Temple's inequality for a quadratic-plus-quartic potential in two dimensions

(a) A particle in two dimensions has H = −∇² + V with V = r⁴/5 + r² (ħ²/2m = 1). E₀ is its lowest energy. Enclose E₀ from the mean and variance of H in simple states, with a proved bound on the next level.
(b) E₀ is its lowest energy with angular momentum ℓ = 1. The rest is as in (a).
(c) E₀ is its lowest energy with angular momentum ℓ = 2. The rest is as in (a).

Bounds are rounded outwards (lower ones down, upper ones up), and energy variances are rounded up. Gaps and percentages come from the rounded numbers as printed.

(a) The ground state has no node, so work among radial states. Here ∇²ψ = ψ″ + ψ′/r, with weight r.

Let E₁ be the next level in this sector. The harmonic potential V₀ = 9r²/4 has levels eₙ = (3/2)(4n + 2). Since
  V − V₀ + 2 = r⁴/5 − 5r²/4 + 2 = (1/5)(r² − 25/8)² + 3/64 ≥ 0
min–max gives E₁ ≥ 9 − 2 = 7.

If E₁ ≥ ρ, then (H − E₀)(H − ρ) ≥ 0, so a state of mean energy η < ρ and variance σ² gives Temple's bounds η − σ²/(ρ − η) ≤ E₀ ≤ η. Take ρ = 7.

For ψ = φ = e^(−2r²/3), (H − 8/3)ψ = (r⁴/5 − 7r²/9)φ. Averaging over the normalized φ², ⟨rⁿ⁺²⟩/⟨rⁿ⟩ = 3(n + 2)/8, so ⟨r²⟩ = 3/4, ⟨r⁴⟩ = 9/8, ⟨r⁶⟩ = 81/32 and ⟨r⁸⟩ = 243/32. Then
  (ψ, (H − 8/3)ψ) = ⟨r⁴/5 − 7r²/9⟩ = 9/40 − 7/12 = −43/120
  ‖(H − 8/3)ψ‖² = ⟨r⁸/25 − 14r⁶/45 + 49r⁴/81⟩ = 243/800 − 63/80 + 49/72 = 1417/7200
so η = 8/3 − 43/120 = 277/120 and σ² = 1417/7200 − (43/120)² = 197/2880. Thus E₀ ≥ 277/120 − (197/2880)/(7 − 277/120) = 77483/33780 > 2.2937.

So 2.2937 ≤ E₀ ≤ 2.3084, a gap of 0.64% of the zero-point energy. Numerically (uncertified) E₀ ≈ 2.30038. On the same scale the lower bound misses it by 0.29%, and the upper by 0.35%. With the numerical E₁ ≈ 7.753 for ρ, this state would give about 2.29577 (uncertified).

(b) Writing ψ = re^(iθ)f(r) makes f a radial function in 4 dimensions, with ∇²f = f″ + 3f′/r and weight r³.

The harmonic potential V₀ = 9r²/4 has levels eₙ = (3/2)(4n + 4). Since
  V − V₀ + 2 = r⁴/5 − 5r²/4 + 2 = (1/5)(r² − 25/8)² + 3/64 ≥ 0
min–max gives E₁ ≥ 12 − 2 = 10.

Take ρ = 10.

For f = φ = e^(−2r²/3), (H − 16/3)f = (r⁴/5 − 7r²/9)φ. Averaging over the normalized φ², ⟨rⁿ⁺²⟩/⟨rⁿ⟩ = 3(n + 4)/8, so ⟨r²⟩ = 3/2, ⟨r⁴⟩ = 27/8, ⟨r⁶⟩ = 81/8 and ⟨r⁸⟩ = 1215/32. Then
  (f, (H − 16/3)f) = ⟨r⁴/5 − 7r²/9⟩ = 27/40 − 7/6 = −59/120
  ‖(H − 16/3)f‖² = ⟨r⁸/25 − 14r⁶/45 + 49r⁴/81⟩ = 243/160 − 63/20 + 49/24 = 197/480
so η = 16/3 − 59/120 = 581/120 and σ² = 197/480 − (59/120)² < 0.169. Thus E₀ ≥ 581/120 − 0.169/(10 − 581/120) > 4.808.

So 4.808 ≤ E₀ ≤ 4.842, a gap of 0.70% of the height above the bottom of the well. Numerically (uncertified) E₀ ≈ 4.8287. On the same scale the lower bound misses it by 0.43%, and the upper by 0.28%. With the numerical E₁ ≈ 10.79 for ρ, this state would give about 4.8133 (uncertified).

(c) Writing ψ = r²e^(2iθ)f(r) makes f a radial function in 6 dimensions, with ∇²f = f″ + 5f′/r and weight r⁵.

The harmonic potential V₀ = 9r²/4 has levels eₙ = (3/2)(4n + 6). Since
  V − V₀ + 2 = r⁴/5 − 5r²/4 + 2 = (1/5)(r² − 25/8)² + 3/64 ≥ 0
min–max gives E₁ ≥ 15 − 2 = 13.

Take ρ = 13.

For f = φ = e^(−3r²/4), (H − 9)f = (r⁴/5 − 5r²/4)φ. Averaging over the normalized φ², ⟨rⁿ⁺²⟩/⟨rⁿ⟩ = (n + 6)/3, so ⟨r²⟩ = 2, ⟨r⁴⟩ = 16/3, ⟨r⁶⟩ = 160/9 and ⟨r⁸⟩ = 640/9. Then
  (f, (H − 9)f) = ⟨r⁴/5 − 5r²/4⟩ = 16/15 − 5/2 = −43/30
  ‖(H − 9)f‖² = ⟨r⁸/25 − r⁶/2 + 25r⁴/16⟩ = 128/45 − 80/9 + 25/3 = 103/45
so η = 9 − 43/30 = 227/30 and σ² = 103/45 − (43/30)² = 211/900. Thus E₀ ≥ 227/30 − (211/900)/(13 − 227/30) = 3679/489 > 7.523.

So 7.523 ≤ E₀ ≤ 7.567, a gap of 0.58% of the height above the bottom of the well. Numerically (uncertified) E₀ ≈ 7.5446. On the same scale the lower bound misses it by 0.29%, and the upper by 0.30%. With the numerical E₁ ≈ 13.94 for ρ, this state would give about 7.5299 (uncertified).